From DQG towards DQG+T1+T2, one inequality at a time: MgH₃⁻, (6e, 7o)

The model geometry is planar D3h, with these bond lengths in Å: each Mg–H 1.81. H is the Coulomb Hamiltonian of 6 electrons in the 7 natural orbitals of a ¹A₁ CASSCF/cc-pVDZ solution, with 5 inner orbitals (3 a₁, 1 b₁, 1 b₂) kept full. This finite model is defined by its integrals in double precision, and its lower bounds say nothing about the continuum.

Orbitals (C2v labels; main atomic weights; outer means beyond the valence shells):
1 (a₁): σ(Mg–H); Mg 3s 43%, H2/H3 1s 34%
2 (a₁): σ(Mg–H1); H1 1s 54%, H2/H3 1s 33%
3 (b₂): σ(Mg–H2, Mg–H3); H2/H3 1s 87%, Mg 3p 12%
4 (a₁): σ*(Mg–H); Mg 3s 52%, H2/H3 1s 27%
5 (a₁): σ*(Mg–H1); Mg 3p 74%, H1 1s 8%, non-valence 14%
6 (b₂): on Mg; Mg 3p 74%, H2/H3 1s 12%, non-valence 14%
7 (b₁): partly outer

The determinant Φ with occupations |2220000⟩ lies at −201.3039 hartree. E is H's lowest singlet eigenvalue, in millihartree (mEh) from there, and −E will be called the correlation energy. Starting from the DQG lower bound, how much does each short violated inequality of type T1 or T2 buy?

Energy bounds are rounded outwards (lower ones down, upper ones up). The gaps and percentages that follow come from the printed numbers.

⟨H⟩ is linear in the one- and two-electron density matrices (the moments), so its minimum under conditions that every state obeys is a lower bound, here certified in interval arithmetic. The minimizing moments are called the optimum. With annihilators a, occupations n = a†a and their total N, ⟨B†B⟩ ≥ 0 for any linear combination B of monomials aa (D), a†a† (Q) or a†a (G). For aaa (T1) or a†aa (T2), the three-electron terms cancel in ⟨B†B + BB†⟩ ≥ 0. The moments are spin-invariant, and obey the sum rules ⟨X(N − 6)⟩ = ⟨XS_z⟩ = 0 for X = 1 or a†a.

Full CI (152 ¹A₁ functions) gives a state Ψ with the leading weights |2220000⟩ 0.960, |1121100⟩ 0.0060, |1211010⟩ 0.0049, |2111010⟩ 0.0044, |2022000⟩ 0.0035, |2202000⟩ 0.0033 and occupations 1.979, 1.970, 1.970, 0.036, 0.021, 0.021, 0.002. Ψ proves E ≤ −45.1952 and is numerically exact, so a lower bound's gap to that is its own slack. DQG gives E ≥ −46.257, a gap of 2.3% of the correlation energy, and DQG+T1+T2 gives E ≥ −45.2033 (0.018%, in 1.1 s). Each step below finds a few monomials that expose a violation in the last optimum, imposes the condition on all their combinations (a small block of its matrix), and minimizes again. Progress is given as a share of the way from DQG to DQG+T1+T2. Moments are uncertified, and those of the DQG optimum include the occupations 1.977, 1.970, 1.969, 0.036, 0.022, 0.022, 0.003.

Step 1. The optimum violates T2 on orbitals 4 [σ*(Mg–H)], 5 [σ*(Mg–H1)] and 6 [on Mg]. Take B₁ = a†₄↓a₆↑a₅↑ and B₂ = a†₆↓a₅↑a₄↑ (braces are anticommutators).
rounded mean of | Ψ | DQG
{B₁†, B₁} = (1−n₄↓)n₅↑n₆↑ + n₄↓(1−n₅↑)(1−n₆↑) = n₄↓ − n₄↓n₅↑ − n₄↓n₆↑ + n₅↑n₆↑ | 0.0085 | 0.0111
{B₂†, B₂} = n₄↑n₅↑(1−n₆↓) + (1−n₄↑)(1−n₅↑)n₆↓ | 0.0044 | −0.0002
{B₁†, B₂} = [n₅↑ + (1−n₅↑)]a†₆↑a†₆↓a₄↓a₄↑ = a†₆↑a†₆↓a₄↓a₄↑ | 0.0050 | 0.0058
The last column's −0.0002 for B₂ is already impossible, and the cross term makes it worse. For B = B₁ − 2B₂, ⟨B†B + BB†⟩ = 0.0111 − 4×0.0002 − 4×0.0058 = −0.0129, against 0.0061 in Ψ. Then E ≥ −46.229, up by 0.028, and 2.7% of the way.

Step 2. The optimum violates T2 on orbitals 4 [σ*(Mg–H)], 5 [σ*(Mg–H1)] and 6 [on Mg]. Take B₁ = a†₄↓a₆↑a₅↑ and B₂ = a†₅↓a₆↑a₄↑.
rounded mean of | Ψ | after step 1
{B₁†, B₁} = (1−n₄↓)n₅↑n₆↑ + n₄↓(1−n₅↑)(1−n₆↑) = n₄↓ − n₄↓n₅↑ − n₄↓n₆↑ + n₅↑n₆↑ | 0.0085 | 0.0101
{B₂†, B₂} = n₄↑(1−n₅↓)n₆↑ + (1−n₄↑)n₅↓(1−n₆↑) | 0.0044 | 0.0020
{B₁†, B₂} = −[n₆↑ + (1−n₆↑)]a†₅↑a†₅↓a₄↓a₄↑ = −a†₅↑a†₅↓a₄↓a₄↑ | −0.0052 | −0.0055
In the last column the cross term's size exceeds the Cauchy–Schwarz limit √(0.0101×0.0020) = 0.0045. For B = B₁ + 2B₂, ⟨B†B + BB†⟩ = 0.0101 + 4×0.0020 − 4×0.0055 = −0.0039, against 0.0053 in Ψ. Then E ≥ −46.225, up by 0.004, and 3.0% of the way.

Step 3. The optimum violates T1 on orbitals 1 [σ(Mg–H)], 2 [σ(Mg–H1)], 4 [σ*(Mg–H)] and 5 [σ*(Mg–H1)]. Take B₁ = a₄↑a₂↑a₁↑ and B₂ = a₅↑a₂↑a₁↑.
rounded mean of | Ψ | after step 2
{B₁†, B₁} = n₁↑n₂↑n₄↑ + (1−n₁↑)(1−n₂↑)(1−n₄↑) = 1 − n₁↑ − n₂↑ − n₄↑ + n₁↑n₂↑ + n₁↑n₄↑ + n₂↑n₄↑ | 0.0067 | 0.0069
{B₂†, B₂} = n₁↑n₂↑n₅↑ + (1−n₁↑)(1−n₂↑)(1−n₅↑) | 0.0021 | 0.0010
{B₁†, B₂} = [n₁↑n₂↑ − (1−n₁↑)(1−n₂↑)]a†₄↑a₅↑ = −(1 − n₁↑ − n₂↑)a†₄↑a₅↑ | 0.0037 | 0.0035
In the last column the cross term's size exceeds the Cauchy–Schwarz limit √(0.0069×0.0010) = 0.0026. For B = B₁ − 2B₂, ⟨B†B + BB†⟩ = 0.0069 + 4×0.0010 − 4×0.0035 = −0.0031, against 0.0003 in Ψ. Then E ≥ −46.214, up by 0.011, and 4.1% of the way.

Step 4. The optimum violates T2 on orbitals 4 [σ*(Mg–H)], 5 [σ*(Mg–H1)] and 6 [on Mg]. Take B₁ = a†₄↓a₆↑a₅↑, B₂ = a†₆↓a₅↑a₄↑ and B₃ = a†₅↓a₆↑a₄↑.
rounded mean of | Ψ | after step 3
{B₁†, B₁} = (1−n₄↓)n₅↑n₆↑ + n₄↓(1−n₅↑)(1−n₆↑) = n₄↓ − n₄↓n₅↑ − n₄↓n₆↑ + n₅↑n₆↑ | 0.0085 | 0.0090
{B₂†, B₂} = n₄↑n₅↑(1−n₆↓) + (1−n₄↑)(1−n₅↑)n₆↓ | 0.0044 | 0.0037
{B₃†, B₃} = n₄↑(1−n₅↓)n₆↑ + (1−n₄↑)n₅↓(1−n₆↑) | 0.0044 | 0.0035
{B₁†, B₂} = [n₅↑ + (1−n₅↑)]a†₆↑a†₆↓a₄↓a₄↑ = a†₆↑a†₆↓a₄↓a₄↑ | 0.0050 | 0.0057
{B₁†, B₃} = −[n₆↑ + (1−n₆↑)]a†₅↑a†₅↓a₄↓a₄↑ = −a†₅↑a†₅↓a₄↓a₄↑ | −0.0052 | −0.0056
{B₂†, B₃} = −[n₄↑ + (1−n₄↑)]a†₅↑a†₅↓a₆↓a₆↑ = −a†₅↑a†₅↓a₆↓a₆↑ | −0.0018 | −0.0021
For B = B₁ − B₂ + B₃, the last column gives ⟨B†B + BB†⟩ = 0.0090 + 0.0037 + 0.0035 − 2×0.0057 − 2×0.0056 + 2×0.0021 = −0.0022, against 0.0005 in Ψ. Then E ≥ −46.201, up by 0.013, and 5.3% of the way.

Step 5. The optimum violates T1 on orbitals 1 [σ(Mg–H)], 2 [σ(Mg–H1)], 3 [σ(Mg–H2, Mg–H3)], 4 [σ*(Mg–H)] and 6 [on Mg]. Take B₁ = a₄↑a₂↑a₁↑ and B₂ = a₆↑a₃↑a₁↑.
rounded mean of | Ψ | after step 4
{B₁†, B₁} = n₁↑n₂↑n₄↑ + (1−n₁↑)(1−n₂↑)(1−n₄↑) = 1 − n₁↑ − n₂↑ − n₄↑ + n₁↑n₂↑ + n₁↑n₄↑ + n₂↑n₄↑ | 0.0067 | 0.0068
{B₂†, B₂} = n₁↑n₃↑n₆↑ + (1−n₁↑)(1−n₃↑)(1−n₆↑) | 0.0023 | 0.0016
{B₁†, B₂} = [n₁↑ + (1−n₁↑)]a†₂↑a†₄↑a₆↑a₃↑ = a†₂↑a†₄↑a₆↑a₃↑ | −0.0039 | −0.0038
In the last column the cross term's size exceeds the Cauchy–Schwarz limit √(0.0068×0.0016) = 0.0033. For B = B₁ + 2B₂, ⟨B†B + BB†⟩ = 0.0068 + 4×0.0016 − 4×0.0038 = −0.0020, against 0.0003 in Ψ. Then E ≥ −46.199, up by 0.002, and 5.5% of the way.

Step 6. The optimum violates T1 on orbitals 2 [σ(Mg–H1)], 3 [σ(Mg–H2, Mg–H3)], 4 [σ*(Mg–H)], 5 [σ*(Mg–H1)] and 6 [on Mg]. Take B₁ = a₆↑a₅↑a₃↓ and B₂ = a₅↑a₄↑a₂↓.
rounded mean of | Ψ | after step 5
{B₁†, B₁} = n₃↓n₅↑n₆↑ + (1−n₃↓)(1−n₅↑)(1−n₆↑) = 1 − n₃↓ − n₅↑ − n₆↑ + n₃↓n₅↑ + n₃↓n₆↑ + n₅↑n₆↑ | 0.00711 | 0.00741
{B₂†, B₂} = n₂↓n₄↑n₅↑ + (1−n₂↓)(1−n₄↑)(1−n₅↑) | 0.00241 | 0.00095
{B₁†, B₂} = −[n₅↑ + (1−n₅↑)]a†₃↓a†₆↑a₄↑a₂↓ = −a†₃↓a†₆↑a₄↑a₂↓ | 0.00375 | 0.00311
In the last column the cross term's size exceeds the Cauchy–Schwarz limit √(0.00741×0.00095) = 0.00265. For B = B₁ − 2B₂, ⟨B†B + BB†⟩ = 0.00741 + 4×0.00095 − 4×0.00311 = −0.00123, against 0.00175 in Ψ. Then E ≥ −46.198, up by 0.001, and 5.6% of the way.

Step 7. The optimum violates T1 on orbitals 1 [σ(Mg–H)], 2 [σ(Mg–H1)], 3 [σ(Mg–H2, Mg–H3)], 4 [σ*(Mg–H)] and 6 [on Mg]. Take B₁ = a₄↓a₃↑a₁↑, B₂ = a₆↓a₂↑a₁↑ and B₃ = a₄↓a₃↑a₂↑.
rounded mean of | Ψ | after step 6
{B₁†, B₁} = n₁↑n₃↑n₄↓ + (1−n₁↑)(1−n₃↑)(1−n₄↓) = 1 − n₁↑ − n₃↑ − n₄↓ + n₁↑n₃↑ + n₁↑n₄↓ + n₃↑n₄↓ | 0.0068 | 0.0068
{B₂†, B₂} = n₁↑n₂↑n₆↓ + (1−n₁↑)(1−n₂↑)(1−n₆↓) | 0.0059 | 0.0044
{B₃†, B₃} = n₂↑n₃↑n₄↓ + (1−n₂↑)(1−n₃↑)(1−n₄↓) | 0.0045 | 0.0036
{B₁†, B₂} = [n₁↑ + (1−n₁↑)]a†₃↑a†₄↓a₆↓a₂↑ = a†₃↑a†₄↓a₆↓a₂↑ | −0.0037 | −0.0033
{B₁†, B₃} = [n₃↑n₄↓ − (1−n₃↑)(1−n₄↓)]a†₁↑a₂↑ = −(1 − n₃↑ − n₄↓)a†₁↑a₂↑ | −0.0003 | 0.0000
{B₂†, B₃} = −[n₂↑ + (1−n₂↑)]a†₁↑a†₆↓a₄↓a₃↑ = −a†₁↑a†₆↓a₄↓a₃↑ | −0.0039 | −0.0038
For B = B₁ + 2B₂ + 2B₃, the last column gives ⟨B†B + BB†⟩ = 0.0068 + 4×0.0044 + 4×0.0036 − 4×0.0033 + 4×0.0000 − 8×0.0038 = −0.0048, against 0.0012 in Ψ. Then E ≥ −46.185, up by 0.013, and 6.8% of the way.

Step 8. The optimum violates T1 on orbitals 1 [σ(Mg–H)], 3 [σ(Mg–H2, Mg–H3)], 4 [σ*(Mg–H)], 5 [σ*(Mg–H1)] and 6 [on Mg]. Take B₁ = a₆↑a₅↑a₃↓ and B₂ = a₅↑a₄↑a₁↓.
rounded mean of | Ψ | after step 7
{B₁†, B₁} = n₃↓n₅↑n₆↑ + (1−n₃↓)(1−n₅↑)(1−n₆↑) = 1 − n₃↓ − n₅↑ − n₆↑ + n₃↓n₅↑ + n₃↓n₆↑ + n₅↑n₆↑ | 0.00711 | 0.00720
{B₂†, B₂} = n₁↓n₄↑n₅↑ + (1−n₁↓)(1−n₄↑)(1−n₅↑) | 0.00291 | 0.00232
{B₁†, B₂} = −[n₅↑ + (1−n₅↑)]a†₃↓a†₆↑a₄↑a₁↓ = −a†₃↓a†₆↑a₄↑a₁↓ | −0.00403 | −0.00447
In the last column the cross term's size exceeds the Cauchy–Schwarz limit √(0.00720×0.00232) = 0.00409. For B = B₁ + 2B₂, ⟨B†B + BB†⟩ = 0.00720 + 4×0.00232 − 4×0.00447 = −0.00140, against 0.00263 in Ψ. Then E ≥ −46.181, up by 0.004, and 7.2% of the way.

Some later steps, taken in the same way:
step | type | the block's lowest eigenvalue | E ≥ | of the way | gap over −E
10 | T2 | −0.00022 | −46.172 | 8.1% | 2.2%
15 | T1 | −0.00034 | −46.112 | 14% | 2.0%
20 | T2 | −0.00022 | −46.080 | 17% | 2.0%
30 | T2 | −0.00014 | −46.043 | 20% | 1.9%
40 | T2 | −0.00020 | −45.977 | 27% | 1.7%

At step 10, withdrawing the block of step 1, 2, 3, 4, 5, 6, 7 or 8 would cost under 0.001, under 0.001, 0.007, 0.005, under 0.001, 0.013, 0.021 or 0.003 mEh. After step 40, the whole matrices still have an eigenvalue of −0.0011 in T1 and −0.0025 in T2.